Density-matrix bounds for the pentadienyl radical (C₅H₇) as it twists about C1–C2, (5e, 5o)

The model geometry is planar C2v, with these bond lengths in Å: C1–C2, C4–C5 1.35; C2–C3, C3–C4 1.40; C1–H1, C5–H6 1.08; C1–H2, C5–H7 1.08; C2–H3, C4–H5 1.08; C3–H4 1.08. Angles: C4–C3–C2 124°, C1–C2–C3 124°, H3–C2–C3 117°, H1–C1–C2 121°, H2–C1–C2 122°. Dihedrals: C4–C3–C2–C1 180°, H1–C1–C2–C3 0°. From there the two halves turn rigidly about C1–C2, until the dihedral H1–C1–C2–C3 is θ = 0°, 20°, 40°, 55°, 70°, 80° and 90°. At each point H is the Coulomb Hamiltonian of 5 electrons in the 5 natural orbitals of a doublet CASSCF/6-31G solution, with 16 inner orbitals kept full. This finite model is defined by its integrals in double precision, and its lower bounds say nothing about the continuum.

Orbitals at 0° (main atomic weights):
1: π(C–C); C2/C4 2p 50%, C3 2p 28%
2: π(C1–C2, C4–C5); C1/C5 2p 51%, C2/C4 2p 49%
3: nonbonding π; C1/C5 2p 55%, C3 2p 44%
4: π*(C1–C2, C4–C5); C2/C4 2p 50%, C1/C5 2p 49%
5: π*(C–C); C2/C4 2p 50%, C3 2p 28%

E(θ) is H's lowest doublet eigenvalue, in millihartree (mEh) from −193.265 hartree. The correlation energy will mean its depth below Φ, the high-spin determinant of these orbitals with most weight in that state. How do the lower bounds hold up along this path, and what do they prove about its shape?

Energy bounds are rounded outwards (lower ones down, upper ones up). The gaps and percentages that follow come from the printed numbers, and are rounded up where marked ≤.

⟨H⟩ is linear in the one- and two-electron density matrices (the moments), so its minimum under conditions that every state obeys is a lower bound, here certified in interval arithmetic. The minimizing moments are called the optimum. With annihilators a, occupations n = a†a and their total N, ⟨B†B⟩ ≥ 0 for any linear combination B of monomials aa (D), a†a† (Q) or a†a (G). For aaa (T1) or a†aa (T2), the three-electron terms cancel in ⟨B†B + BB†⟩ ≥ 0. With S_z = S = 1/2, the sum rules are ⟨X(N↑ − 3)⟩ = ⟨X(N↓ − 2)⟩ = ⟨XS₊⟩ = 0 for X = 1 or a†a.

Full CI gives the trial state Ψ, which is numerically exact, so the gaps below are the lower bounds' own slack.
θ | natural occupations | weight of Φ | correlation energy | E ≤
0° | 1.93 1.87 1.00 0.13 0.07 | 0.86 | 76.0 | −76.304
20° | 1.93 1.87 1.00 0.14 0.07 | 0.86 | 77.2 | −70.077
40° | 1.93 1.85 1.00 0.15 0.07 | 0.84 | 79.0 | −53.802
55° | 1.93 1.84 1.00 0.16 0.07 | 0.86 | 72.1 | −40.735
70° | 1.93 1.85 1.00 0.16 0.07 | 0.88 | 65.0 | −33.381
80° | 1.93 1.85 1.00 0.16 0.07 | 0.89 | 64.5 | −31.561
90° | 1.93 1.85 1.00 0.16 0.07 | 0.89 | 64.5 | −31.078

Lower bounds, with each gap as a share of the correlation energy:
θ | DQ | DQG | DQG+T1 | DQG+T1+T2
0° | −113.3 (49%) | −78.75 (3.2%) | −76.417 (0.15%) | −76.310 (0.0079%)
20° | −112.3 (55%) | −72.62 (3.3%) | −70.200 (0.16%) | −70.085 (0.010%)
40° | −115.2 (78%) | −56.57 (3.5%) | −53.953 (0.19%) | −53.812 (0.013%)
55° | −122.6 (114%) | −43.38 (3.7%) | −40.865 (0.18%) | −40.744 (0.012%)
70° | −129.0 (147%) | −35.47 (3.2%) | −33.433 (0.080%) | −33.383 (≤ 0.0031%)
80° | −131.3 (155%) | −33.451 (2.9%) | −31.591 (0.047%) | −31.562 (≤ 0.0016%)
90° | −132.1 (157%) | −32.937 (2.9%) | −31.105 (0.042%) | −31.079 (≤ 0.0016%)
mean seconds | 0.1 | 0.2 | 0.4 | 2.4

Next is the DQG optimum, uncertified. An eigenvalue is the least value of a condition's mean square over B with coefficients of norm 1 (– if above −10⁻⁵).
θ | DQG gap | largest difference from Ψ's occupations | T1 eigenvalue | T2 eigenvalue | gap closed by T1
0° | 2.446 | 0.0042 | −0.0084 | −0.012 | 95%
20° | 2.543 | 0.0042 | −0.0085 | −0.012 | 95%
40° | 2.768 | 0.0046 | −0.0089 | −0.013 | 95%
55° | 2.645 | 0.0061 | −0.0084 | −0.012 | 95%
70° | 2.089 | 0.0052 | −0.0069 | −0.011 | 98%
80° | 1.890 | 0.0044 | −0.0066 | −0.011 | 98%
90° | 1.859 | 0.0045 | −0.0067 | −0.011 | 99%

At 0°, Ψ has the leading weights |22100⟩ 0.861, |21110⟩ 0.052, |12101⟩ 0.025 (digits are occupations of that point's natural orbitals, in order). The DQG optimum violates T2, for example on orbitals 1 [π(C–C)], 2 [π(C1–C2, C4–C5)], 3 [nonbonding π], 4 [π*(C1–C2, C4–C5)] and 5 [π*(C–C)]. Take B₁ = a†₂↑a₅↓a₃↓, B₂ = a†₁↑a₄↓a₃↓, B₃ = a†₄↑a₃↓a₁↓ and B₄ = a†₃↑a₂↓a₁↓, with {B₁†, B₄} = {B₂†, B₄} = 0 (braces are anticommutators).
rounded mean of | Ψ | DQG
{B₁†, B₁} = (1−n₂↑)n₃↓n₅↓ + n₂↑(1−n₃↓)(1−n₅↓) = n₂↑ − n₂↑n₃↓ − n₂↑n₅↓ + n₃↓n₅↓ | 0.8850 | 0.8914
{B₂†, B₂} = (1−n₁↑)n₃↓n₄↓ + n₁↑(1−n₃↓)(1−n₄↓) | 0.8815 | 0.8869
{B₃†, B₃} = n₁↓n₃↓(1−n₄↑) + (1−n₁↓)(1−n₃↓)n₄↑ | 0.0129 | 0.0091
{B₄†, B₄} = n₁↓n₂↓(1−n₃↑) + (1−n₁↓)(1−n₂↓)n₃↑ | 0.0030 | 0.0036
{B₁†, B₂} = −[n₃↓ + (1−n₃↓)]a†₁↑a†₅↓a₄↓a₂↑ = −a†₁↑a†₅↓a₄↓a₂↑ | −0.0071 | −0.0090
{B₁†, B₃} = −[n₃↓ + (1−n₃↓)]a†₄↑a†₅↓a₂↑a₁↓ = −a†₄↑a†₅↓a₂↑a₁↓ | 0.0616 | 0.0673
{B₂†, B₃} = [n₃↓ + (1−n₃↓)]a†₄↑a†₄↓a₁↓a₁↑ = a†₄↑a†₄↓a₁↓a₁↑ | −0.0568 | −0.0611
{B₃†, B₄} = [n₁↓ + (1−n₁↓)]a†₃↑a†₃↓a₄↑a₂↓ = a†₃↑a†₃↓a₄↑a₂↓ | −0.0026 | −0.0047
For B = B₁ − B₂ − 10B₃ − 7B₄, the last column gives ⟨B†B + BB†⟩ = 0.8914 + 0.8869 + 100×0.0091 + 49×0.0036 + 2×0.0090 − 20×0.0673 − 20×0.0611 − 140×0.0047 = −0.3433, against 0.4857 in Ψ. Alone, this 4×4 block gives E ≥ −78.70, closing 2.0% of the gap.

That optimum also violates T1, for example on orbitals 2 [π(C1–C2, C4–C5)], 3 [nonbonding π] and 4 [π*(C1–C2, C4–C5)]. Take B₁ = a₄↑a₂↓a₂↑ and B₂ = a₃↓a₃↑a₂↑.
rounded mean of | Ψ | DQG
{B₁†, B₁} = n₂↑n₂↓n₄↑ + (1−n₂↑)(1−n₂↓)(1−n₄↑) = 1 − n₂↑ − n₂↓ − n₄↑ + n₂↑n₂↓ + n₂↑n₄↑ + n₂↓n₄↑ | 0.0109 | 0.0069
{B₂†, B₂} = n₂↑n₃↑n₃↓ + (1−n₂↑)(1−n₃↑)(1−n₃↓) | 0.0024 | 0.0003
{B₁†, B₂} = [n₂↑ + (1−n₂↑)]a†₂↓a†₄↑a₃↓a₃↑ = a†₂↓a†₄↑a₃↓a₃↑ | −0.0026 | −0.0047
In the last column the cross term's size exceeds the Cauchy–Schwarz limit √(0.0069×0.0003) = 0.0014. For B = B₁ + 2B₂, ⟨B†B + BB†⟩ = 0.0069 + 4×0.0003 − 4×0.0047 = −0.0107, against 0.0101 in Ψ. Alone, this 2×2 block gives E ≥ −78.72, closing 1.2% of the gap.

At 40°, where the DQG gap is largest in mEh, Ψ has the leading weights |22100⟩ 0.844, |21110⟩ 0.065, |20120⟩ 0.022. The DQG optimum violates T1, for example on orbitals 1 [π(C–C)], 3 [nonbonding] and 4, 5 [π*(C–C)]. Take B₁ = a₅↑a₄↓a₁↓, B₂ = a₅↓a₄↓a₁↑ and B₃ = a₄↓a₃↓a₃↑.
rounded mean of | Ψ | DQG
{B₁†, B₁} = n₁↓n₄↓n₅↑ + (1−n₁↓)(1−n₄↓)(1−n₅↑) = 1 − n₁↓ − n₄↓ − n₅↑ + n₁↓n₄↓ + n₁↓n₅↑ + n₄↓n₅↑ | 0.0148 | 0.0122
{B₂†, B₂} = n₁↑n₄↓n₅↓ + (1−n₁↑)(1−n₄↓)(1−n₅↓) | 0.0054 | 0.0038
{B₃†, B₃} = n₃↑n₃↓n₄↓ + (1−n₃↑)(1−n₃↓)(1−n₄↓) | 0.0028 | 0.0014
{B₁†, B₂} = [n₄↓ + (1−n₄↓)]a†₁↓a†₅↑a₅↓a₁↑ = a†₁↓a†₅↑a₅↓a₁↑ | 0.0060 | 0.0068
{B₁†, B₃} = −[n₄↓ + (1−n₄↓)]a†₁↓a†₅↑a₃↓a₃↑ = −a†₁↓a†₅↑a₃↓a₃↑ | 0.0017 | 0.0027
{B₂†, B₃} = −[n₄↓ + (1−n₄↓)]a†₁↑a†₅↓a₃↓a₃↑ = −a†₁↑a†₅↓a₃↓a₃↑ | 0.0008 | −0.0008
For B = B₁ − B₂ − B₃, the last column gives ⟨B†B + BB†⟩ = 0.0122 + 0.0038 + 0.0014 − 2×0.0068 − 2×0.0027 − 2×0.0008 = −0.0032, against 0.0092 in Ψ. Alone, this 3×3 block gives E ≥ −56.55, closing 0.7% of the gap.

That optimum also violates T2, for example on orbitals 1 [π(C–C)], 3 [nonbonding] and 4, 5 [π*(C–C)]. Take B₁ = a†₄↑a₅↓a₃↓, B₂ = a†₄↑a₅↓a₁↓, B₃ = a†₅↑a₄↓a₃↓ and B₄ = a†₄↑a₃↓a₁↓, with {B₂†, B₃} = 0.
rounded mean of | Ψ | DQG
{B₁†, B₁} = n₃↓(1−n₄↑)n₅↓ + (1−n₃↓)n₄↑(1−n₅↓) = n₄↑ − n₃↓n₄↑ + n₃↓n₅↓ − n₄↑n₅↓ | 0.04010 | 0.03829
{B₂†, B₂} = n₁↓(1−n₄↑)n₅↓ + (1−n₁↓)n₄↑(1−n₅↓) | 0.01107 | 0.01209
{B₃†, B₃} = n₃↓n₄↓(1−n₅↑) + (1−n₃↓)(1−n₄↓)n₅↑ | 0.01462 | 0.01200
{B₄†, B₄} = n₁↓n₃↓(1−n₄↑) + (1−n₁↓)(1−n₃↓)n₄↑ | 0.01269 | 0.01087
{B₁†, B₂} = [(1−n₄↑)n₅↓ − n₄↑(1−n₅↓)]a†₃↓a₁↓ = −(n₄↑ − n₅↓)a†₃↓a₁↓ | 0.00640 | 0.00925
{B₁†, B₃} = −[n₃↓ + (1−n₃↓)]a†₅↑a†₅↓a₄↓a₄↑ = −a†₅↑a†₅↓a₄↓a₄↑ | −0.01136 | −0.01274
{B₁†, B₄} = −[n₃↓(1−n₄↑) − (1−n₃↓)n₄↑]a†₅↓a₁↓ = −(n₃↓ − n₄↑)a†₅↓a₁↓ | −0.00872 | −0.01004
{B₂†, B₄} = [n₁↓(1−n₄↑) − (1−n₁↓)n₄↑]a†₅↓a₃↓ = (n₁↓ − n₄↑)a†₅↓a₃↓ | −0.00052 | 0.00084
{B₃†, B₄} = −[n₃↓ + (1−n₃↓)]a†₄↑a†₄↓a₅↑a₁↓ = −a†₄↑a†₄↓a₅↑a₁↓ | −0.00153 | −0.00332
For B = 2B₁ − 2B₂ + 3B₃ + 3B₄, the last column gives ⟨B†B + BB†⟩ = 4×0.03829 + 4×0.01209 + 9×0.01200 + 9×0.01087 − 8×0.00925 − 12×0.01274 − 12×0.01004 − 12×0.00084 − 18×0.00332 = −0.00985, against 0.13701 in Ψ. Alone, this 4×4 block gains next to nothing.

At 90°, Ψ has the leading weights |22100⟩ 0.889, |20120⟩ 0.051, |11111⟩ 0.040. The DQG optimum violates T1, for example on orbitals 1 [π(C–C)], 4 [π*(C2–C3, C4–C5)] and 5 [π*(C–C)]. Take B₁ = a₅↓a₄↑a₁↑ and B₂ = a₅↑a₄↑a₁↓.
rounded mean of | Ψ | DQG
{B₁†, B₁} = n₁↑n₄↑n₅↓ + (1−n₁↑)(1−n₄↑)(1−n₅↓) = 1 − n₁↑ − n₄↑ − n₅↓ + n₁↑n₄↑ + n₁↑n₅↓ + n₄↑n₅↓ | 0.0134 | 0.0050
{B₂†, B₂} = n₁↓n₄↑n₅↑ + (1−n₁↓)(1−n₄↑)(1−n₅↑) | 0.0020 | 0.0008
{B₁†, B₂} = [n₄↑ + (1−n₄↑)]a†₁↑a†₅↓a₅↑a₁↓ = a†₁↑a†₅↓a₅↑a₁↓ | 0.0050 | 0.0060
In the last column the cross term's size exceeds the Cauchy–Schwarz limit √(0.0050×0.0008) = 0.0020. For B = B₁ − B₂, ⟨B†B + BB†⟩ = 0.0050 + 0.0008 − 2×0.0060 = −0.0062, against 0.0054 in Ψ. Alone, this 2×2 block, the better of two tried, gives E ≥ −32.784, closing 8.2% of the gap.

One point's lower bound and another's upper bound enclose E(90°) − E(0°), which the trial energies put at 45.226.
conditions | at least | at most | width over that
DQG | −32.937 − (−76.304) = 43.367 | −31.078 − (−78.75) = 47.672 | 9.5%
DQG+T1 | −31.105 − (−76.304) = 45.199 | −31.078 − (−76.417) = 45.339 | 0.31%
DQG+T1+T2 | −31.079 − (−76.304) = 45.225 | −31.078 − (−76.310) = 45.232 | 0.015%
DQG proves that 0° is the lowest of these points in this orbital space, whereas DQ cannot rule out 20°, 40°, 55°, 70°, 80° or 90°.